From DQG towards DQG+T1+T2, one inequality at a time: lithioethylene (LiCHCH₂), (4e, 7o)

The model geometry is planar Cs, with these bond lengths in Å: C1–C2 1.35; Li–C2 1.91; C1–H1 1.10; C1–H2 1.10; C2–H3 1.10. Angles: Li–C2–C1 104°, H1–C1–C2 126°, H2–C1–C2 123°, H3–C2–C1 113°. Dihedral: H1–C1–C2–Li 180°. H is the Coulomb Hamiltonian of 4 electrons in the 7 natural orbitals of a ¹A′ CASSCF/cc-pVDZ solution, with 7 inner orbitals (7 a′) kept full. This finite model is defined by its integrals in double precision, and its lower bounds say nothing about the continuum.

Orbitals (Cs labels; main atomic weights; outer means beyond the valence shells):
1 (a′): σ(C1–C2); C2 2p 45%, C1 2p 35%
2 (a″): π(C1–C2); C1 2p 54%, C2 2p 43%
3 (a″): π*(C1–C2); C2 2p 54%, C1 2p 45%
4 (a′): σ*(C1–C2); C2 2p 32%, C1 2s 25%, C1 2p 23%
5 (a″), 6 (a′), 7 (a′): outer

The determinant Φ with occupations |2200000⟩ lies at −84.8698 hartree. E is H's lowest singlet eigenvalue, in millihartree (mEh) from there, and −E will be called the correlation energy. Starting from the DQG lower bound, how much does each short violated inequality of type T1 or T2 buy?

Energy bounds are rounded outwards (lower ones down, upper ones up). The gaps and percentages that follow come from the printed numbers.

⟨H⟩ is linear in the one- and two-electron density matrices (the moments), so its minimum under conditions that every state obeys is a lower bound, here certified in interval arithmetic. The minimizing moments are called the optimum. With annihilators a, occupations n = a†a and their total N, ⟨B†B⟩ ≥ 0 for any linear combination B of monomials aa (D), a†a† (Q) or a†a (G). For aaa (T1) or a†aa (T2), the three-electron terms cancel in ⟨B†B + BB†⟩ ≥ 0. The moments are spin-invariant, and obey the sum rules ⟨X(N − 4)⟩ = ⟨XS_z⟩ = 0 for X = 1 or a†a.

Full CI (104 ¹A′ functions) gives a state Ψ with the leading weights |2200000⟩ 0.955, |2020000⟩ 0.025, |1111000⟩ 0.0091, |0202000⟩ 0.0032, |1100110⟩ 0.0027, |0200020⟩ 0.0011 and occupations 1.976, 1.932, 0.060, 0.017, 0.007, 0.006, 0.002. Ψ proves E ≤ −67.7893 and is numerically exact, so a lower bound's gap to that is its own slack. DQG gives E ≥ −70.98, a gap of 4.7% of the correlation energy, and DQG+T1+T2 gives E ≥ −67.8860 (0.14%, in 1.3 s). Each step below finds a few monomials that expose a violation in the last optimum, imposes the condition on all their combinations (a small block of its matrix), and minimizes again. Progress is given as a share of the way from DQG to DQG+T1+T2. Moments are uncertified, and those of the DQG optimum include the occupations 1.974, 1.927, 0.064, 0.018, 0.008, 0.007, 0.002.

Step 1. The optimum violates T2 on orbitals 1 [σ(C1–C2)], 3 [π*(C1–C2)] and 4 [σ*(C1–C2)]. For B = a†₃↓a₄↑a₁↑ (braces are anticommutators), {B†, B} = n₁↑(1−n₃↓)n₄↑ + (1−n₁↑)n₃↓(1−n₄↑) = n₃↓ − n₁↑n₃↓ + n₁↑n₄↑ − n₃↓n₄↑ has the mean 0.0005 in Ψ, but −0.0008 in that optimum. Then E ≥ −70.93, up by 0.05, and 1.6% of the way.

Step 2. The optimum violates T2 on orbitals 1 [σ(C1–C2)], 3 [π*(C1–C2)] and 4 [σ*(C1–C2)]. Take B₁ = a†₃↓a₃↑a₁↑ and B₂ = a†₄↓a₄↑a₁↑.
rounded mean of | Ψ | after step 1
{B₁†, B₁} = n₁↑n₃↑(1−n₃↓) + (1−n₁↑)(1−n₃↑)n₃↓ = n₃↓ + n₁↑n₃↑ − n₁↑n₃↓ − n₃↑n₃↓ | 0.0060 | 0.0061
{B₂†, B₂} = n₁↑n₄↑(1−n₄↓) + (1−n₁↑)(1−n₄↑)n₄↓ | 0.0010 | 0.0006
{B₁†, B₂} = [n₁↑ + (1−n₁↑)]a†₃↑a†₄↓a₄↑a₃↓ = a†₃↑a†₄↓a₄↑a₃↓ | −0.0023 | −0.0029
In the last column the cross term's size exceeds the Cauchy–Schwarz limit √(0.0061×0.0006) = 0.0019. For B = B₁ + 2B₂, ⟨B†B + BB†⟩ = 0.0061 + 4×0.0006 − 4×0.0029 = −0.0031, against 0.0008 in Ψ. Then E ≥ −70.85, up by 0.08, and 4.2% of the way.

Step 3. The optimum violates T2 on orbitals 1 [σ(C1–C2)], 2 [π(C1–C2)], 3 [π*(C1–C2)] and 4 [σ*(C1–C2)]. Take B₁ = a†₁↓a₂↑a₁↑ and B₂ = a†₃↓a₄↑a₁↑.
rounded mean of | Ψ | after step 2
{B₁†, B₁} = n₁↑(1−n₁↓)n₂↑ + (1−n₁↑)n₁↓(1−n₂↑) = n₁↓ − n₁↑n₁↓ + n₁↑n₂↑ − n₁↓n₂↑ | 0.0040 | 0.0036
{B₂†, B₂} = n₁↑(1−n₃↓)n₄↑ + (1−n₁↑)n₃↓(1−n₄↑) | 0.0005 | 0.0000
{B₁†, B₂} = [n₁↑ + (1−n₁↑)]a†₂↑a†₃↓a₄↑a₁↓ = a†₂↑a†₃↓a₄↑a₁↓ | −0.0008 | −0.0015
In the last column B₂ has a mean square of about zero, which by Cauchy–Schwarz leaves no room for such a cross term. For B = B₁ + 2B₂, ⟨B†B + BB†⟩ = 0.0036 + 4×0.0000 − 4×0.0015 = −0.0024, against 0.0028 in Ψ. Then E ≥ −70.79, up by 0.06, and 6.1% of the way.

Step 4. The optimum violates T2 on orbitals 1 [σ(C1–C2)], 2 [π(C1–C2)], 3 [π*(C1–C2)] and 4 [σ*(C1–C2)]. Take B₁ = a†₂↓a₄↑a₃↑, B₂ = a†₃↓a₄↑a₂↑ and B₃ = a†₃↓a₃↑a₁↑.
rounded mean of | Ψ | after step 3
{B₁†, B₁} = (1−n₂↓)n₃↑n₄↑ + n₂↓(1−n₃↑)(1−n₄↑) = n₂↓ − n₂↓n₃↑ − n₂↓n₄↑ + n₃↑n₄↑ | 0.9586 | 0.9574
{B₂†, B₂} = n₂↑(1−n₃↓)n₄↑ + (1−n₂↑)n₃↓(1−n₄↑) | 0.0282 | 0.0300
{B₃†, B₃} = n₁↑n₃↑(1−n₃↓) + (1−n₁↑)(1−n₃↑)n₃↓ | 0.0060 | 0.0056
{B₁†, B₂} = −[n₄↑ + (1−n₄↑)]a†₃↑a†₃↓a₂↓a₂↑ = −a†₃↑a†₃↓a₂↓a₂↑ | 0.1553 | 0.1623
{B₁†, B₃} = −[n₃↑ + (1−n₃↑)]a†₃↓a†₄↑a₂↓a₁↑ = −a†₃↓a†₄↑a₂↓a₁↑ | 0.0542 | 0.0560
{B₂†, B₃} = [(1−n₃↓) + n₃↓]a†₂↑a†₄↑a₃↑a₁↑ = a†₂↑a†₄↑a₃↑a₁↑ | 0.0117 | 0.0126
For B = B₁ − 8B₂ + 8B₃, the last column gives ⟨B†B + BB†⟩ = 0.9574 + 64×0.0300 + 64×0.0056 − 16×0.1623 + 16×0.0560 − 128×0.0126 = −0.0778, against 0.0322 in Ψ. Then E ≥ −70.68, up by 0.11, and 9.7% of the way.

Step 5. The optimum violates T2 on orbitals 1 [σ(C1–C2)], 3 [π*(C1–C2)] and 4 [σ*(C1–C2)]. Take B₁ = a†₃↓a₄↑a₁↓ and B₂ = a†₃↑a₄↑a₁↑.
rounded mean of | Ψ | after step 4
{B₁†, B₁} = n₁↓(1−n₃↓)n₄↑ + (1−n₁↓)n₃↓(1−n₄↑) = n₃↓ − n₁↓n₃↓ + n₁↓n₄↑ − n₃↓n₄↑ | 0.00278 | 0.00183
{B₂†, B₂} = n₁↑(1−n₃↑)n₄↑ + (1−n₁↑)n₃↑(1−n₄↑) | 0.00140 | 0.00111
{B₁†, B₂} = −[n₄↑ + (1−n₄↑)]a†₁↓a†₃↑a₃↓a₁↑ = −a†₁↓a†₃↑a₃↓a₁↑ | −0.00135 | −0.00179
In the last column the cross term's size exceeds the Cauchy–Schwarz limit √(0.00183×0.00111) = 0.00143. For B = B₁ + B₂, ⟨B†B + BB†⟩ = 0.00183 + 0.00111 − 2×0.00179 = −0.00064, against 0.00148 in Ψ. Then E ≥ −70.66, up by 0.02, and 10% of the way.

Step 6. The optimum violates T2 on orbitals 2 [π(C1–C2)], 3 [π*(C1–C2)] and 4 [σ*(C1–C2)]. Take B₁ = a†₂↓a₄↑a₃↑ and B₂ = a†₄↓a₃↑a₂↑.
rounded mean of | Ψ | after step 5
{B₁†, B₁} = (1−n₂↓)n₃↑n₄↑ + n₂↓(1−n₃↑)(1−n₄↑) = n₂↓ − n₂↓n₃↑ − n₂↓n₄↑ + n₃↑n₄↑ | 0.95859 | 0.95733
{B₂†, B₂} = n₂↑n₃↑(1−n₄↓) + (1−n₂↑)(1−n₃↑)n₄↓ | 0.00042 | 0.00013
{B₁†, B₂} = [n₃↑ + (1−n₃↑)]a†₄↑a†₄↓a₂↓a₂↑ = a†₄↑a†₄↓a₂↓a₂↑ | −0.01400 | −0.01691
In the last column the cross term's size exceeds the Cauchy–Schwarz limit √(0.95733×0.00013) = 0.01116. For B = B₁ + 39B₂, ⟨B†B + BB†⟩ = 0.95733 + 1521×0.00013 − 78×0.01691 = −0.16392, against 0.50541 in Ψ. Then E ≥ −70.66, with no visible gain.

Step 7. The optimum violates T2 on orbitals 1 [σ(C1–C2)], 2 [π(C1–C2)], 3 [π*(C1–C2)], 4 [σ*(C1–C2)] and 5, 6 [outer]. Take B₁ = a†₃↓a₄↑a₂↑, B₂ = a†₂↓a₂↑a₁↑ and B₃ = a†₆↓a₅↑a₂↑.
rounded mean of | Ψ | after step 6
{B₁†, B₁} = n₂↑(1−n₃↓)n₄↑ + (1−n₂↑)n₃↓(1−n₄↑) = n₃↓ − n₂↑n₃↓ + n₂↑n₄↑ − n₃↓n₄↑ | 0.02815 | 0.02994
{B₂†, B₂} = n₁↑n₂↑(1−n₂↓) + (1−n₁↑)(1−n₂↑)n₂↓ | 0.00402 | 0.00292
{B₃†, B₃} = n₂↑n₅↑(1−n₆↓) + (1−n₂↑)(1−n₅↑)n₆↓ | 0.00141 | 0.00196
{B₁†, B₂} = −[n₂↑ + (1−n₂↑)]a†₂↓a†₄↑a₃↓a₁↑ = −a†₂↓a†₄↑a₃↓a₁↑ | −0.00721 | −0.00768
{B₁†, B₃} = [n₂↑ + (1−n₂↑)]a†₄↑a†₆↓a₅↑a₃↓ = a†₄↑a†₆↓a₅↑a₃↓ | 0.00000 | −0.00017
{B₂†, B₃} = −[n₂↑ + (1−n₂↑)]a†₁↑a†₆↓a₅↑a₂↓ = −a†₁↑a†₆↓a₅↑a₂↓ | 0.00132 | 0.00167
For B = B₁ + 4B₂ − 3B₃, the last column gives ⟨B†B + BB†⟩ = 0.02994 + 16×0.00292 + 9×0.00196 − 8×0.00768 + 6×0.00017 − 24×0.00167 = −0.00620, against 0.01580 in Ψ. Then E ≥ −70.63, up by 0.03, and 11% of the way.

Step 8. The optimum violates T2 on orbitals 1 [σ(C1–C2)], 2 [π(C1–C2)], 3 [π*(C1–C2)] and 4 [σ*(C1–C2)]. Take B₁ = a†₁↓a₄↑a₃↑, B₂ = a†₄↓a₃↑a₁↑ and B₃ = a†₄↓a₄↑a₂↑.
rounded mean of | Ψ | after step 7
{B₁†, B₁} = (1−n₁↓)n₃↑n₄↑ + n₁↓(1−n₃↑)(1−n₄↑) = n₁↓ − n₁↓n₃↑ − n₁↓n₄↑ + n₃↑n₄↑ | 0.95856 | 0.95709
{B₂†, B₂} = n₁↑n₃↑(1−n₄↓) + (1−n₁↑)(1−n₃↑)n₄↓ | 0.02807 | 0.02984
{B₃†, B₃} = n₂↑n₄↑(1−n₄↓) + (1−n₂↑)(1−n₄↑)n₄↓ | 0.00605 | 0.00606
{B₁†, B₂} = [n₃↑ + (1−n₃↑)]a†₄↑a†₄↓a₁↓a₁↑ = a†₄↑a†₄↓a₁↓a₁↑ | −0.05765 | −0.05954
{B₁†, B₃} = [n₄↑ + (1−n₄↑)]a†₃↑a†₄↓a₂↑a₁↓ = a†₃↑a†₄↓a₂↑a₁↓ | −0.05419 | −0.05662
{B₂†, B₃} = [(1−n₄↓) + n₄↓]a†₁↑a†₃↑a₄↑a₂↑ = a†₁↑a†₃↑a₄↑a₂↑ | 0.01166 | 0.01239
For B = B₁ − 7B₂ + 21B₃, the last column gives ⟨B†B + BB†⟩ = 0.95709 + 49×0.02984 + 441×0.00606 + 14×0.05954 − 42×0.05662 − 294×0.01239 = −0.09543, against 0.10512 in Ψ. Then E ≥ −70.57, up by 0.06, and 13% of the way.

Some later steps, taken in the same way:
step | type | the block's lowest eigenvalue | E ≥ | of the way | gap over −E
10 | T2 | −0.00025 | −70.54 | 14% | 4.1%
15 | T2 | −0.000096 | −70.43 | 18% | 3.9%
20 | T2 | −0.00015 | −70.38 | 19% | 3.8%
30 | T2 | −0.000039 | −70.26 | 23% | 3.6%
36 | T2 | −0.000019 | −70.23 | 24% | 3.6%

At step 10, withdrawing the block of step 1, 2, 3, 4, 5, 6, 7 or 8 would cost under 0.01, 0.07, under 0.01, 0.11, under 0.01, under 0.01, 0.03 or 0.06 mEh. After step 36 the search finds nothing more to add. After step 36, the whole matrices still have an eigenvalue of −0.00077 in T1 and −0.0017 in T2.